Testing a local energy checked on a grid for a linear rotor in an axial field

(a) A linear rotor has H = L² + V with V = −cos θ, in units of its rotational constant. E₀ is its lowest energy with L_z = 2. Writing ψ = f(θ) sin²θ e^(2iϕ) turns H into −∇² + V on f, where ∇²f = f″ + 5f′ cot θ, with weight sin⁵θ, and V gains the constant 6. With c = cos θ ∈ [−1, 1] and the constant 6 included, V = 6 − c. Let C be the least value of Hξ/ξ at c = −1, 0 and 1, where ξ > 0 stands for f and has −ξ′/ξ = (c/3) sin θ. Prove or refute the claim E₀ ≥ C.
(b) As in (a), with V = −4 cos θ (which becomes 6 − 4c) and −ξ′/ξ = (c/2 + 1/2) sin θ.
(c) As in (a), with V = −10 cos θ (which becomes 6 − 10c) and −ξ′/ξ = (c + 1) sin θ.

Bounds are rounded outwards (lower ones down, upper ones up), and in the proof C is rounded towards E₀. Gaps and percentages come from the rounded numbers as printed.

(a) The local energy is 6 − c + (7c²/3 − 1/3) − (c²/9 − c⁴/9) = c⁴/9 + 20c²/9 − c + 17/3, with the values
  c = −1: 1/9 + 20/9 + 1 + 17/3 = 9
  c = 0: 17/3
  c = 1: 1/9 + 20/9 − 1 + 17/3 = 7
so C = 17/3 < 5.66667. But at c = 1/4 it is 1/2304 + 5/36 − 1/4 + 17/3 = 4267/768, which is lower, so Barta's inequality with ξ does not give C.

For real W(θ), integrating ‖f′ + Wf‖² by parts gives H = A†A + U, with A = d/dθ + W and U = V + div W − W², where div W = W′ + 5W cot θ. As A†A ≥ 0, E₀ ≥ inf U, and a number lies under U if the difference can be written with no negative term. With W = a sin θ, U = a²c² + (6a − 1)c + 6 − a², and inf U is largest near a = 0.166. For W = (1/6) sin θ,
  div W = c and W² = 1/36 − c²/36
  U = c²/36 + 215/36
  U − 215/36 = c²/36 ≥ 0
so E₀ ≥ 215/36 > 5.97222. That exceeds C, so the claim is true here.

Upper bound. The mean energy of any trial state is at least E₀. Take f = 1 + c/6, so that f′ = −(1/6) sin θ. Averaging over the normalized measure, ⟨cⁿ⁺²⟩/⟨cⁿ⟩ = (n + 1)/(n + 7) and odd moments vanish, so ⟨c²⟩ = 1/7. Then
  norm = ⟨c²/36 + c/3 + 1⟩ = 1/252 + 1 = 253/252
  kinetic = ⟨−c²/36 + 1/36⟩ = −1/252 + 1/36 = 1/42
  potential = ⟨−c³/36 − c²/6 + c + 6⟩ = −1/42 + 6 = 251/42
and E₀ ≤ (1/42 + 251/42)/(253/252) = 1512/253 < 5.97629.

So 5.97222 ≤ E₀ ≤ 5.97629, a gap of 0.058% of the height above the bottom of the well (6.98). Numerically (uncertified) E₀ ≈ 5.976231. On the same scale the lower bound misses it by 0.057%, and the upper by 0.00085%. C ≈ 5.666667 lies below the numerical E₀ by 4.4% of that scale.

(b) The local energy is 6 − 4c + (7c²/2 + 3c − 1/2) − (−c⁴/4 − c³/2 + c/2 + 1/4) = c⁴/4 + c³/2 + 7c²/2 − 3c/2 + 21/4, with the values
  c = −1: 1/4 − 1/2 + 7/2 + 3/2 + 21/4 = 10
  c = 0: 21/4
  c = 1: 1/4 + 1/2 + 7/2 − 3/2 + 21/4 = 8
so C = 21/4 = 5.25. But at c = 1/4 it is 1/1024 + 1/128 + 7/32 − 3/8 + 21/4 = 5225/1024, which is lower, so Barta's inequality with ξ does not give C.

With W = a sin θ, U = a²c² + (6a − 4)c + 6 − a², and inf U is largest near a = 0.639. For W = (2/3) sin θ,
  div W = 4c and W² = 4/9 − 4c²/9
  U = 4c²/9 + 50/9
  U − 50/9 = 4c²/9 ≥ 0
so E₀ ≥ 50/9 > 5.55555. That exceeds C, so the claim is true here.

Upper bound. Take f = 1 + 2c/3, so that f′ = −(2/3) sin θ. Averaging over the normalized measure, ⟨cⁿ⁺²⟩/⟨cⁿ⟩ = (n + 1)/(n + 7) and odd moments vanish, so ⟨c²⟩ = 1/7. Then
  norm = ⟨4c²/9 + 4c/3 + 1⟩ = 4/63 + 1 = 67/63
  kinetic = ⟨−4c²/9 + 4/9⟩ = −4/63 + 4/9 = 8/21
  potential = ⟨−16c³/9 − 8c²/3 + 4c + 6⟩ = −8/21 + 6 = 118/21
and E₀ ≤ (8/21 + 118/21)/(67/63) = 378/67 < 5.64180.

A more flexible state does better. Take f = 1 + 2c/3 + c²/6, so that f′ = (−c/3 − 2/3) sin θ. With ⟨c⁴⟩ = 1/21 as well,
  norm = ⟨c⁴/36 + 2c³/9 + 7c²/9 + 4c/3 + 1⟩ = 1/756 + 1/9 + 1 = 841/756
  kinetic = ⟨−c⁴/9 − 4c³/9 − c²/3 + 4c/9 + 4/9⟩ = −1/189 − 1/21 + 4/9 = 74/189
  potential = ⟨−c⁵/9 − 13c⁴/18 − 16c³/9 − 2c²/3 + 4c + 6⟩ = −13/378 − 2/21 + 6 = 317/54
and E₀ ≤ (74/189 + 317/54)/(841/756) = 4734/841 < 5.62902.

So 5.55555 ≤ E₀ ≤ 5.62902, a gap of 0.76% of the height above the bottom of the well (9.63). Numerically (uncertified) E₀ ≈ 5.628767. On the same scale the lower bound misses it by 0.76%, and the upper bounds 5.64180 and 5.62902 by 0.14% and 0.0026%. C = 5.25 lies below the numerical E₀ by 3.9% of that scale.

(c) The local energy is 6 − 10c + (7c² + 6c − 1) − (−c⁴ − 2c³ + 2c + 1) = c⁴ + 2c³ + 7c² − 6c + 4, with the values
  c = −1: 1 − 2 + 7 + 6 + 4 = 16
  c = 0: 4
  c = 1: 1 + 2 + 7 − 6 + 4 = 8
so C = 4. But at c = 1/2 it is 1/16 + 1/4 + 7/4 − 3 + 4 = 49/16, which is lower, so Barta's inequality with ξ does not give C.

Take f = 1 + 5c/3 + c², so that f′ = (−2c − 5/3) sin θ. Averaging over the normalized measure, ⟨cⁿ⁺²⟩/⟨cⁿ⟩ = (n + 1)/(n + 7) and odd moments vanish, so ⟨c²⟩ = 1/7 and ⟨c⁴⟩ = 1/21. Then
  norm = ⟨c⁴ + 10c³/3 + 43c²/9 + 10c/3 + 1⟩ = 1/21 + 43/63 + 1 = 109/63
  kinetic = ⟨−4c⁴ − 20c³/3 + 11c²/9 + 20c/3 + 25/9⟩ = −4/21 + 11/63 + 25/9 = 58/21
  potential = ⟨−10c⁵ − 82c⁴/3 − 250c³/9 − 14c²/3 + 10c + 6⟩ = −82/63 − 2/3 + 6 = 254/63
and E₀ ≤ (58/21 + 254/63)/(109/63) = 428/109 < 3.927. That is less than C, so the claim is false.

A valid lower bound. With W = (bc + a) sin θ, U = b²c⁴ + 2abc³ + (a² − b² + 7b)c² + (−2ab + 6a − 10)c − a² − b + 6, and inf U is largest near a = 1.51 and b = −0.201. For W = (3/2 − 3c/16) sin θ,
  div W = −21c²/16 + 9c + 3/16 and W² = −9c⁴/256 + 9c³/16 − 567c²/256 − 9c/16 + 9/4
  U = 9c⁴/256 − 9c³/16 + 231c²/256 − 7c/16 + 63/16
  U − 58/15 = (c − 1/3)²[(1 − c)(129/256 − 9c/256) + 37/2048] + (35/2048)(c − 13/15)² ≥ 0
so E₀ ≥ 58/15 > 3.866.

So 3.866 ≤ E₀ ≤ 3.927, a gap of 0.44% of the height above the bottom of the well (13.9). Numerically (uncertified) E₀ ≈ 3.9115. On the same scale the lower bound misses it by 0.33%, and the upper by 0.11%. C = 4 lies above the numerical E₀ by 0.64% of that scale.